A spin-4 Bose gas with collision energies 4, 0, 9, 9, 1: bounds for all particle numbers

N bosons of spin f = 4 share one spatial mode, so each has 9 states. With n_F the number of pairs of total spin F = 0, 2, 4, 6, 8,
H = 4 n₀ + 9 n₄ + 9 n₆ + n₈.
Bound the ground-state energy E_N for every N, and the energy per pair e = lim 2E_N/N².

After allowing for any numerical error, bounds are rounded outwards (lower ones down, upper ones up). Gaps and percentages come from the printed numbers.

The energy per pair is linear in the fractions x_F of pairs with each F, and any condensate bounds it from above. In one Zeeman state the x_F are squared Clebsch–Gordan coefficients, and the energies are about 1 for |4⟩, 4.733 for |3⟩, 5.554 for |2⟩, 3.919 for |1⟩ and 4.100 for |0⟩. The lowest has x = (0, 0, 0, 0, 1). Among all superpositions of two Zeeman states, the following have the two lowest interior minima. The state √p |1⟩ + √(1 − p) |−1⟩ has at most (3923/1001) p² + (3923/1001) (1 − p)² + 4.2272 p(1 − p), which is at most 3.017 at p = 1/2. The state √p |2⟩ + √(1 − p) |0⟩ has (361/65) p² + (4104/1001) (1 − p)² + (3158/1001) p(1 − p), which is at most 3.121 at p = 0.388. A search over all 9 amplitudes finds nothing below the best of these, so e ≤ 1.000, with x ≈ (0, 0, 0, 0, 1.000).

For k = 1, …, 8, the rank-k multipole's square, N + 2 Σ R_k(F) n_F with the 6j symbol R_k(F) = 9{4 4 F; 4 4 k}, isn't negative. So G_k = Σ R_k(F) x_F ≥ −1/(N − 1), which tends to 0. Minimizing over the x_F under such conditions bounds e from below. Start from e ≥ 0 at x₂ = 1, and each time impose the violated one that gains most. Bounds come from the unrounded minima.
1. G₆ = (2860 x₀ − 1469 x₂ + 1030 x₄ + 601 x₆ + 16 x₈)/2860 is −0.514 there. Imposing G₆ ≥ 0 gives e ≥ 0.989, at x₂ ≈ 0.011 and x₈ ≈ 0.989. In its place, G₄ (which was −0.15) would give 0.519, G₁ (which was −0.85) would give 0.515 and G₃ (which was −0.22) would give 0.460.
All 8 now hold. As Σ x_F = 1,
4 x₀ + 9 x₄ + 9 x₆ + x₈ = 1469/1485 + (52/27) G₆ + (179/165) x₀ + (3622/495) x₄ + (251/33) x₆,
so for every N, (1469/1485) N(N − 1) − (52/27) N ≤ 2E_N ≤ N(N − 1).

Unrounded, the best condensate has G₁ ≈ 0.80, G₂ ≈ 0.51, G₃ ≈ 0.25, G₄ ≈ 0.098, G₅ ≈ 0.028, G₆ ≈ 0.0056, G₇ ≈ 0.00070, G₈ ≈ 4.1×10⁻⁵. Its excess of 0.011 over 0.989 comes from the certificate's terms (multiplier times value in the unrounded state), led by (52/27)·0.00559 for G₆ (98%). The other 2% is rounding.

Any q of the bosons have at least the q-particle ground energy, so that energy per pair also bounds e. It can be taken for the plain H, or after subtracting the best multiples of the G_k.
q | levels | e ≥, plain | e ≥, with G_k | gap | time
2 | 5 | 0.000 | 0.989 | 0.28% | <1 ms
3 | 13 | 0.999 | 0.999 | 0.026% | 30 ms
4 | 33 | 0.999 | 0.999 | 0.026% | 40 ms
6 | 151 | 0.999 | 0.999 | 0.026% | 60 ms
8 | 526 | 0.999 | 0.999 | 0.026% | 0.3 s
Gaps are shares of 73/15 − 1.000, the gain over the mean pair energy. So 0.999 ≤ e ≤ 1.000, with the lower bound from the row q = 3, whose own certificate isn't printed.

At finite N, the bounds on E_N are:
N | ≥ (same certificate) | ≥ (linear program at this N) | ≤ (diagonalization) | ≤ (condensate)
6 | 9.0 | 9.0 | 15.0 | 15.0
8 | 19.9 | 19.9 | 28.0 | 28.0
9 | 26.9 | 26.9 | 36.0 | 36.0
12 | 53.7 | 53.7 | 66.0 | 66.0
16 | 103.2 | 103.2 | 120.0 | 120.0